Temple and Schur bounds for Fe₄ as a sulfide-bridged cubane

Sites 1, 2, 3 are Fe²⁺ (s = 2); site 4 is Fe³⁺ (s = 5/2). H = Σ J Sᵢ·Sⱼ over 6 bonds (model values, cm⁻¹):
J = 110 on 3–4
J = 100 on 1–4, 2–4
J = 50 on 1–2, 1–3
J = 40 on 2–3
Bound E(S), the lowest energy of total spin S, and find the ground state's spin.

Bounds are rounded outwards (lower ones down, upper ones up), and the squared elements w and the terms of Schur's sum are rounded up. Errors and differences come from the printed numbers.

With S(…) summing spins, H is H₀ = 40 S₂·S₃ + 50 S₁·S(2,3) + 100 S(1,2,3)·S₄ plus V = 10 S₃·S₄. If S(2,3) and S(1,2,3) have spins a and b, H₀ has Kambe's levels ε = −5 a(a+1) − 25 b(b+1) + 50 S(S+1) − 827.5. Also 10 S₃·S₄ ≥ −10×2×(5/2 + 1) = −70.

By Weyl, a sector's nth level is at least its nth ε − 70; ρ is this bound for n = 2. Its first Kambe state has ⟨H⟩ = η ≥ E, where each bond of V adds J × projection factors × the dot product of the groups it joins. V's squared elements w to other states follow from 6j symbols, and only nonzero ones are listed. Temple gives E ≥ η − Σw/(ρ − η) if η < ρ. The Schur complement gives E ≥ L if L < ρ and Σ w/(ε − 70 − L) ≤ η − L.

S = 5/2, 18 multiplets: (a, b) = (4, 5) at ε = −1240, (3, 5) at −1200, (4, 4) at −990, (3, 4) at −950, …
  η = −1240 + 10×(11/30)×(−15) = −1295, and ρ = −1270.
  To (3, 5) at −1200: w = 10²×3/4 = 75
  To (4, 4) at −990: w = 10²×7/8 = 87.5
  To (3, 4) at −950: w = 10²×11/8 = 137.5
  Temple: E ≥ −1295 − 300/25 ≥ −1307.00.
  Schur: L = −1298.5 works, as 75/28.5 + 87.5/238.5 + 137.5/278.5 ≤ 2.632 + 0.367 + 0.494 = 3.493 ≤ 3.5.

S = 3/2, 15 multiplets: (a, b) = (4, 4) at ε = −1240, (3, 4) at −1200, (2, 4) at −1170, (4, 3) at −1040, …
  η = −1240 + 10×(17/40)×(−25/2) = −1293.125, and ρ = −1270.
  To (3, 4) at −1200: w = 10²×2475/1792 < 138.2
  To (4, 3) at −1040: w = 10²×1485/1792 < 82.87
  To (3, 3) at −1000: w = 10²×12375/12544 < 98.66
  Temple: E ≥ −1293.125 − 319.73/23.125 ≥ −1306.96.
  Schur: L = −1298.8 works, as 138.2/28.8 + 82.87/188.8 + 98.66/228.8 ≤ 4.799 + 0.439 + 0.432 = 5.67 ≤ 5.675.

Diagonalization certifies −1297.14312 ≤ E(5/2) ≤ −1297.14311. Errors from that upper end, relative to η − E ≈ −1295 + 1297.14311 = 2.14311, with Schur and Ritz keeping the lowest Kambe states exactly:
  Weyl: ≥ −1310 (600%)
  Temple: ≥ −1307.00 (460%)
  1 state: ≥ −1298.5 (63%), ≤ −1295 (100%)
  2 states: ≥ −1297.25 (5.0%), ≤ −1296.45 (32%)
  3 states: ≥ −1297.183 (1.9%), ≤ −1296.78 (17%)
  5 states: ≥ −1297.14345 (0.016%), ≤ −1297.1404 (0.13%)
Second-order perturbation theory, −1295 − 75/40 − 87.5/250 − 137.5/290 ≈ −1297.70, is too low by 26% of η − E.

For other spins Weyl gives E(1/2) ≥ −1260 from (4, 3), E(7/2) ≥ −1260 from (4, 6), E(9/2) ≥ −810 from (4, 6), and no less for the rest. That leaves S = 3/2 and 5/2 open. With every sector diagonalized, E(5/2) ≤ −1297.14311 and any other spin has E ≥ −1296.384, so 5/2 is lowest, by at least 0.75911 cm⁻¹.